Do 4pπ and 5fσ cross in ClNa²⁷⁺?

An electron in ℝ³ has H = −½Δ − 17/r_A − 11/r_B in atomic units, with A and B fixed R apart. In ξ = (r_A+r_B)/R and η = (r_B−r_A)/R, the level 4pπ has axial angular momentum m = 1, 2 nodes in ξ and no node in η, and 5fσ has m = 0, one node in ξ and 3 nodes in η (the names are those of the united atom). Are their energies E(R) ever equal?

Bounds are rounded outwards (lower ones down, upper ones up). The column "apart by at least" and the percentage come from the printed bounds.

4pπ starts from charge 28's 4p as −49/2 + (9163/60)R². At large R, 4pπ becomes A's n = 4 parabolic state with n₁ = 2, n₂ = 0, at −289/32. There it is about −289/32 − 11/R + 132/(17R²).
5fσ starts from charge 28's 5f as −392/25 − 7.447R². 2sσ, 3pσ, 4dσ and 5fσ never cross, so at large R they end at −289/8 (n = 2 on A), −289/18 (n = 3 on A), −121/8 (n = 2 on B) and −289/32 (n = 4 on A), 5fσ with parabolic numbers n₁ = 1, n₂ = 2. There it is about −289/32 − 11/R − 66/(17R²).
These series put 4pπ lower at small R and 5fσ lower at large R.

With E = −2p²/R², 2r_Ar_B(H−E) is the sum of X = −∂(ξ²−1)∂ + m²/(ξ²−1) + p²(ξ²−1) − 28Rξ on ξ > 1 and Y = −∂(1−η²)∂ + m²/(1−η²) + p²(1−η²) − 6Rη on |η| < 1. 4pπ pairs X's third eigenvalue α with Y's lowest β, and 5fσ the second with the fourth. As α + β grows with p and vanishes at the level, a level is above a trial energy exactly when its α + β > 0 there. On Laguerre and Legendre series, X and Y are diagonal plus a sum of squares. Dropping the squares beyond a cut gives exact floors under α and β, and zeroing the coefficients beyond it gives ceilings.
At R = 0.4 and p = 1.2, 4pπ has α ≤ −4 and β ≤ 3, so α + β ≤ −1; 5fσ has α ≥ −12.4 and β ≥ 12.7, so α + β ≥ 0.3. So 4pπ < −2(1.2/0.4)² < 5fσ.
At R = 0.6 and p = 1.85, 4pπ has α ≥ −2.2 and β ≥ 3.8, so α + β ≥ 1.6; 5fσ has α ≤ −14.2 and β ≤ 13.9, so α + β ≤ −0.3. So 5fσ < −2(1.85/0.6)² < 4pπ.
Hence they cross between 0.4 and 0.6. At 0.6, cuts at N Laguerre and L Legendre terms give:
N | L | 5fσ | 4pπ | apart by at least | time
4 | 5 | [−21.2, −19.4] | [−17.7, −17.6] | 1.7 | 5 ms
4 | 7 | [−19.62, −19.60] | [−17.69, −17.68] | 1.91 | 6 ms

Bisecting [0.4, 0.6], with cuts that enclose each level to 1/30 of their difference before rounding:
R | 4pπ | 5fσ | lower | N, L (each the larger of the two levels')
0.5 | [−18.49, −18.48] | [−18.60, −18.59] | 5fσ | 5, 7
0.45 | [−18.95, −18.93] | [−18.01, −17.97] | 4pπ | 5, 6
0.48 | [−18.66, −18.65] | [−18.36, −18.34] | 4pπ | 5, 7
0.49 | [−18.570, −18.568] | [−18.474, −18.471] | 4pπ | 5, 7
0.495 | [−18.5251, −18.5249] | [−18.5329, −18.5327] | 5fσ | 5, 8
0.492 | [−18.552, −18.550] | [−18.497, −18.496] | 4pπ | 5, 8
0.494 | [−18.535, −18.533] | [−18.521, −18.520] | 4pπ | 5, 8
A crossing lies in [0.494, 0.495], a range of 0.20%. The product RE falls as R grows, by the virial theorem, so the energy there is between 0.495×(−18.525)/0.494 ≥ −18.563 and 0.494×(−18.533)/0.495 ≤ −18.495, using long cuts for 4pπ's floor at 0.495 and its ceiling at 0.494.

There, uncertified, 4pπ has kinetic energy 14.2, ⟨ξ⟩ = 2.63 and ⟨η⟩ = 0.32 in its eigenfunctions of X and Y, and 5fσ has 24.5, 2.07 and −0.06, so the slopes differ by 10.3/0.494 ≈ 21.

Since RE falls, on a stretch [x, y] the difference 4pπ − 5fσ is at least (y × 4pπ's floor at y − x × 5fσ's ceiling at x)/y:
on [0.9, 1.2], (0.9×20.3 − 1.2×14.8)/1.2 ≥ 0.425;
on [0.74, 0.9], (0.74×20.2 − 0.9×16)/0.9 ≥ 0.608;
on [0.646, 0.74], (0.646×19.9 − 0.74×16.8)/0.74 ≥ 0.572;
on [0.6, 0.646], (0.6×19.6 − 0.646×17.4)/0.646 ≥ 0.804.
That excludes a crossing from 0.6 to 1.2.